Effective mass along ∇z from the ground state's density, in a hexagonal lattice with space group P6₃/m

In the infinite continuum, H = −∇² + (∇²√ρ)/√ρ has ground state √ρ, where

ρ = 1 + 0.3 C₁ + 0.15 C₂
C₁ = [sin x − sin y − sin(x − y)] sin z
C₂ = [sin(2x − y) − sin(x − 2y) − sin(x + y)] sin z

The coordinates are the phases of the reciprocal basis vectors, in which ∇² = ∂x² + ∂x∂y + ∂y² + 1.5∂z². For small k along ∇z the lowest band is φ|k|². Bound φ = m/m*, which is also a mean-field condensate's superfluid fraction at this density.

Bounds are rounded outwards (lower ones down, upper ones up). Percentages come from the printed numbers.

For periodic u, the state √ρ exp(iκ(z + u)) has energy κ²J, where J = ⟨ρ|∇(z + u)|²⟩ is a mean over the cell. The best u is exact to order κ², so φ = min J/1.5. Subdividing the cell proves 0.22 ≤ ρ ≤ 1.78, so φ ≥ 0.22. By Cauchy–Schwarz, any conserved current also gives a lower bound. A uniform one gives φ ≥ 1/⟨1/ρ⟩ ≥ 0.89, and straight streamlines (Leggett) the mean of each line's harmonic mean, φ ≥ 0.90. At fixed z, ρ averages to 1, so no u(z) improves on φ ≤ 1.

Any u has a residual r = ∇·ρ∇(z + u), and correcting it would lower J by exactly ⟨r (−∇·ρ∇)⁻¹ r⟩. Replacing ρ there by its extremes puts the minimum between J − R/0.22 and J − R/1.78, where R = ⟨r (−∇²)⁻¹ r⟩. These ten waves are needed, with −∇²f = tf:

wave | t | mean square
f₁ = [sin x − sin y − sin(x − y)] cos z | 2.5 | 3/4
f₂ = [sin(2x − y) − sin(x − 2y) − sin(x + y)] cos z | 4.5 | 3/4
f₃ = sin 2z | 6 | 1/2
f₄ = [cos x + cos y + cos(x − y)] sin 2z | 7 | 3/4
f₅ = [cos(2x − y) + cos(x − 2y) + cos(x + y)] sin 2z | 9 | 3/4
f₆ = [cos 2x + cos 2y + cos(2x − 2y)] sin 2z | 10 | 3/4
f₇ = [cos(3x − y) + cos(2x − 3y) + cos(x + 2y)] sin 2z | 13 | 3/4
f₈ = [cos(3x − 2y) + cos(2x + y) + cos(x − 3y)] sin 2z | 13 | 3/4
f₉ = [cos 3x + cos 3y + cos(3x − 3y)] sin 2z | 15 | 3/4
f₁₀ = [cos(4x − 2y) + cos(2x − 4y) + cos(2x + 2y)] sin 2z | 18 | 3/4

∇z·∇C₁ = 1.5 f₁ and ∇z·∇C₂ = 1.5 f₂. So u = 0 has r = 0.45 f₁ + 0.225 f₂ and R = 0.45²×(3/4)/2.5 + 0.225²×(3/4)/4.5 ≈ 0.069188, giving 0.790 ≤ φ ≤ 0.975, which gains nothing from below. Next vary u in f₁ and f₂.

−∇·(C₁∇f₁) = (9/4) f₃ − (7/4) f₄ + (9/4) f₅ − (5/4) f₆
−∇·(C₂∇f₁) = −(11/8) f₇ + (11/8) f₈
−∇·(C₁∇f₂) = −(15/8) f₇ + (15/8) f₈
−∇·(C₂∇f₂) = (9/4) f₃ − (9/4) f₅ + (15/4) f₉ − (9/4) f₁₀

With coefficients c₁ and c₂, J = 1.5 − 0.675 c₁ − 0.3375 c₂ + 1.875 c₁² + 3.375 c₂². Near its minimum, u = 0.18 f₁ + 0.05 f₂ has J ≈ 1.4308 and
r = −0.138375 f₃ + 0.0945 f₄ − 0.104625 f₅ + 0.0675 f₆ + 0.06525 f₇ − 0.06525 f₈ − 0.028125 f₉ + 0.016875 f₁₀.
Then R ≈ 0.00435 (its largest parts being 37% from f₃, 22% from f₄ and 21% from f₅), so 0.940 ≤ φ ≤ 0.953. The best u has the symmetry of ∇z·∇ρ, and all such waves up to a cutoff give:

symmetrized waves in u | J/1.5 ≤ | φ ≥ | φ ≤ | width/(1 − φ) | time
2 with t ≤ 4.5 | 0.954 | 0.940 | 0.953 | 26% | 0.8 ms
5 with t ≤ 7 | 0.9522 | 0.9456 | 0.9514 | 12% | 0.5 ms
12 with t ≤ 13 | 0.9508 | 0.9490 | 0.9506 | 3.2% | 0.7 ms
27 with t ≤ 20.5 | 0.95037 | 0.95005 | 0.95033 | 0.56% | 0.8 ms
60 with t ≤ 34.5 | 0.950284 | 0.950238 | 0.950278 | 0.080% | 1 ms
135 with t ≤ 58.5 | 0.9502697 | 0.9502668 | 0.9502694 | 0.0052% | 2 ms
300 with t ≤ 99 | 0.95026876 | 0.95026860 | 0.95026874 | 0.00028% | 5 ms

So 1.05233389 ≤ m*/m ≤ 1.05233405. Second order in ρ − 1 gives 1 − 0.069188/1.5, which is provably too high, by about 7.3% of 1 − φ. Along ∇x, φ lies in [0.9797, 0.9798], so that direction is lighter.

Changing the modulation gives:

ρ | second order | certified φ
1 + 0.15 C₁ + 0.075 C₂ | 0.9885 | [0.9882, 0.9883]
1 + 0.15 C₂ | 0.9944 | [0.9943, 0.9944]
1 + 0.3 C₁ | 0.9595 | [0.9563, 0.9564]